Ground state of a quantum graph with two independent loops and five Dirichlet ends

The wires are AB, BD, CE, DF, DG, HI, HK, KL, AO, EO, FO, IO, KO of length 1; AF, BC, CH, EH, IJ of length 2. On each, the Hamiltonian is −d²/dx². At an end marked O, ψ = 0. At the vertices A to L, ψ is continuous and its outgoing slopes add up to zero. Bound the lowest level λ₁.

Bounds are rounded outwards (lower ones down, upper ones up), and the tabulated energies are rounded up. Gaps come from the printed bounds.

The total length is 23, and cutting DG, IJ or KL would isolate a part from O, so rearrangement onto an interval with one free end gives λ₁ ≥ π²/2116 ≥ 0.00466.

The torsion function w solves −w″ = 1. Its vertex values, named after the vertices, obey Σ(own − neighbour's)/ℓ = Σℓ/2, summed over a vertex's wires, of lengths ℓ:

5A − 2B − F = 4
−2A + 5B − C − 2D = 4
−B + 4C − 2E − H = 5
−2B + 6D − 2F − 2G = 3
−2C + 5E − H = 4
−A − 2D + 5F = 4
−2D + 2G = 1
−C − E + 6H − 2I − 2K = 6
−2H + 5I − J = 4
−I + J = 2
−2H + 6K − 2L = 3
−2K + 2L = 1

So (A, B, C, D, E, F, G, H, I, J, K, L) = (1138, 1718, 1782, 1706, 1242, 1134, 1846, 1526, 1183, 1743, 1043, 1183)/280.

wire | ℓ | w, with x from the first end | maximum | ∫w | ∫w²
AB | 1 | 569/140 + 18x/7 − x²/2 | 6.136 at B | 5.183 | 27.226
AF | 2 | 569/140 + 139x/140 − x²/2 | 4.557 at x = 139/140 | 8.781 | 38.597
BC | 2 | 859/140 + 39x/35 − x²/2 | 6.7565 at x = 39/35 | 79/6 | 86.734
BD | 1 | 859/140 + 16x/35 − x²/2 | 6.240 at x = 16/35 | 6.198 | 38.412
CE | 1 | 891/140 − 10x/7 − x²/2 | 6.364 at C | 5.483 | 30.378
CH | 2 | 891/140 + 19x/35 − x²/2 | 6.512 at x = 19/35 | 12.481 | 78.071
DF | 1 | 853/140 − 54x/35 − x²/2 | 6.093 at D | 5.155 | 26.921
DG | 1 | 853/140 + x − x²/2 | 6.593 at G | 6.426 | 41.318
EH | 2 | 621/140 + 211x/140 − x²/2 | 5.571 at x = 211/140 | 10.552 | 55.892
HI | 1 | 109/20 − 29x/40 − x²/2 | 109/20 at H | 4.921 | 24.341
HK | 1 | 109/20 − 49x/40 − x²/2 | 109/20 at H | 4.671 | 22.066
IJ | 2 | 169/40 + 2x − x²/2 | 249/40 at J | 11.117 | 62.501
KL | 1 | 149/40 + x − x²/2 | 169/40 at L | 4.058 | 16.492
AO | 1 | 569/140 − 499x/140 − x²/2 | 4.064 at A | 2.115 | 5.853
EO | 1 | 621/140 − 551x/140 − x²/2 | 4.436 at E | 2.301 | 6.936
FO | 1 | 81/20 − 71x/20 − x²/2 | 81/20 at F | 2.108 | 5.813
IO | 1 | 169/40 − 149x/40 − x²/2 | 169/40 at I | 2.196 | 6.311
KO | 1 | 149/40 − 129x/40 − x²/2 | 149/40 at K | 1.946 | 4.944

For a positive function, the least value of −w″/w is a lower bound (Barta), so λ₁ ≥ 1/max w ≥ 0.1480. As a trial state, w gives λ₁ ≤ ∫w/∫w² ≈ 108.86/578.81, at most 0.1881.

Grounding one more vertex (ψ = 0 there) gives a lowest level of at most λ₂. The new torsion function peaks at 6.039 for A, 5.804 for B, 96/19 for C, 5.986 for D, 5.840 for E, 6.087 for F, 6.093 for G, 5.905 for H, 6.333 for I, 6.498 for J, 6.364 for K and 6.490 for L. With C grounded it has A = 50/17, B = 64/17, D = 76/17, E = 27/19, F = 54/17, G = 169/34, H = 59/19, I = 58/19, J = 96/19, K = 97/38, L = 58/19 and peaks at J, so Barta gives λ₂ ≥ 0.197.

The energy of w is 108.86/578.81 ≈ 0.188076, and its variance is 23/578.81 − 0.188076² ≈ 0.004364. Temple's bound is 0.188076 − 0.004364/(0.197 − 0.188076), which leaves nothing. Each further step solves −v″ = w and replaces w by v. The table gives its energy and variance, and Temple's bound both with λ₂ ≥ 0.197 and with λ₂ ≥ 0.285, which an exact count of levels proves.

step | upper | variance | lower, with 0.197 | with 0.285 | smaller gap/upper | time so far
1 | 0.1881 | 0.004364 | no bound | 0.1430 | 24% | <1 ms
2 | 0.18627 | 5.0×10⁻⁵ | 0.18161 | 0.18576 | 0.27% | 3 ms
3 | 0.1861823 | 3.886×10⁻⁶ | 0.185823 | 0.186142 | 0.022% | 6 ms
4 | 0.1861684 | 9.11×10⁻⁷ | 0.1860842 | 0.1861591 | 0.0050% | 9 ms